Model of an ion on its first red and second blue sidebands with a Stark term: bounds on ⟨a†a⟩

A doublet (σz = ±1, σ₊ = σ₋† = |↑⟩⟨↓|) couples to an untruncated oscillator a. In units of a's quantum,
H = a†a + 2.5σz − 0.1σz a†a + 0.4(aσ₊ + a†σ₋) + 0.4(a†²σ₊ + a²σ₋).
Enclose ⟨a†a⟩ in the lowest of the states that H connects to |0,↑⟩ (no quanta).

Bounds are rounded outwards (lower ones down, upper ones up), and pivots are rounded down. Widths come from the printed numbers.

a²σ₋ annihilates |0,↑⟩, and a†σ₋ and a†²σ₊ alternately generate |0,↑⟩, |1,↓⟩, |3,↑⟩, |4,↓⟩, |6,↑⟩, …. In this chain d(n) = ⟨n|H|n⟩ and β(n) = ⟨n−1|H|n⟩², counting sites from 0.
|3j,↑⟩: d(2j) = 3j + 2.5 − 0.1(3j) = 2.7j + 2.5, β(2j) = 0.16(3j)(3j−1).
|3j+1,↓⟩: d(2j+1) = (3j+1) − 2.5 + 0.1(3j+1) = 3.3j − 1.4, β(2j+1) = 0.16(3j+1).
Thus d = 2.5, −1.4, 5.2, 1.9, 7.9, 5.2, 10.6, 8.5, … and β = 0, 0.16, 0.96, 0.64, 4.8, 1.12, 11.52, 1.6, ….

The lowest state is a trial state for H + εa†a, whose lowest level therefore obeys E(ε) ≤ E(0) + ε⟨a†a⟩. So E(0) is needed from above, and E(±ε) from below. The state ψ = (10, −100, 15, −4, 1) has Σψ² = 10342 and Σdψ² = 250 − 14000 + 1170 + 30.4 + 7.9 = −12541.7, and the links subtract 2(1000√0.16 + 1500√0.96 + 60√0.64 + 4√4.8) ≥ 3852.9, so ⟨H⟩ ≤ (−12541.7 − 3852.9)/10342 ≤ −1.5852. Its own value of a†a, (10000 + 675 + 64 + 6)/10342 ≈ 1.04, is no bound.

For ε = 0.05, d(2j) = 2.85j + 2.5 and d(2j+1) = 3.45j − 1.35. For any weight q > 0, a link can lower the energy by at most qψ(n)² + (β/q)ψ(n−1)², by a completed square. So H ≥ diag R, with R(n) = d(n) − q(n) − β(n+1)/q(n+1) and q(0) = 0. The weights q(2j) = 0.64(3j) and q(2j+1) = 0.5(3j+1) give
R(2j) = 2.85j + 2.5 − 0.64(3j) − 0.32 = 0.93j + 2.18,
R(2j+1) = 3.45j − 1.35 − 0.5(3j+1) − 0.25(3j+2) = 1.2j − 2.35.
Beyond site 4, R(n) ≥ R(5) = 0.05 ≥ x = −1.5335, so there the pivots of H − x, eliminated inwards by p(n) = d(n) − x − β(n+1)/p(n+1), are at least q(n). From q(5) = 3.5, rounding down:
p(4): 9.7335 − 1.12/3.5 → 9.4135
p(3): 3.6335 − 4.8/9.4135 → 3.1235
p(2): 6.8835 − 0.64/3.1235 → 6.6786
p(1): 0.1835 − 0.96/6.6786 → 0.0397
p(0): 4.0335 − 0.16/0.0397 → 0.0032
All are positive, so E(0.05) ≥ −1.5335.

For ε = −0.05, d(2j) = 2.55j + 2.5 and d(2j+1) = 3.15j − 1.45. The same q gives R(2j) = 0.63j + 2.18 and R(2j+1) = 0.9j − 2.45. Beyond site 4, R(n) ≥ R(5) = −0.65 ≥ x = −1.6374, and from q(5) = 3.5:
p(4): 9.2374 − 1.12/3.5 → 8.9174
p(3): 3.3374 − 4.8/8.9174 → 2.7991
p(2): 6.6874 − 0.64/2.7991 → 6.4587
p(1): 0.1874 − 0.96/6.4587 → 0.0387
p(0): 4.1374 − 0.16/0.0387 → 0.003
So E(−0.05) ≥ −1.6374.

Hence ⟨a†a⟩ ≥ (−1.5335 + 1.5852)/0.05 = 1.034 and ⟨a†a⟩ ≤ (−1.5852 + 1.6374)/0.05 = 1.044. With more digits in the energies, and ⟨a†a⟩ ≈ 1.04 as the scale:
last site kept | ε | lower | upper | width/⟨a†a⟩
2 | ±0.1 | 0.96 | 1.70 | 0.71
2 | ±0.01 | 0.35 | 1.72 | 1.3
2 | ±0.001 | −5.8 | 7.9 | 13
4 | ±0.1 | 1.0363 | 1.0418 | 0.0053
4 | ±0.01 | 1.0359 | 1.0420 | 0.0059
4 | ±0.001 | 1.011 | 1.067 | 0.054
8 | ±0.1 | 1.0366 | 1.0415 | 0.0047
8 | ±0.01 | 1.03866 | 1.03915 | 4.7e-4
8 | ±0.001 | 1.038882 | 1.038932 | 4.8e-5

The curvature −E″(0) ≈ 0.048 adds about 0.048|ε| to the width at small ε, while errors in the energies are divided by |ε|. From the row with last site 8 and ε = ±0.001, 1.038882 ≤ ⟨a†a⟩ ≤ 1.038932.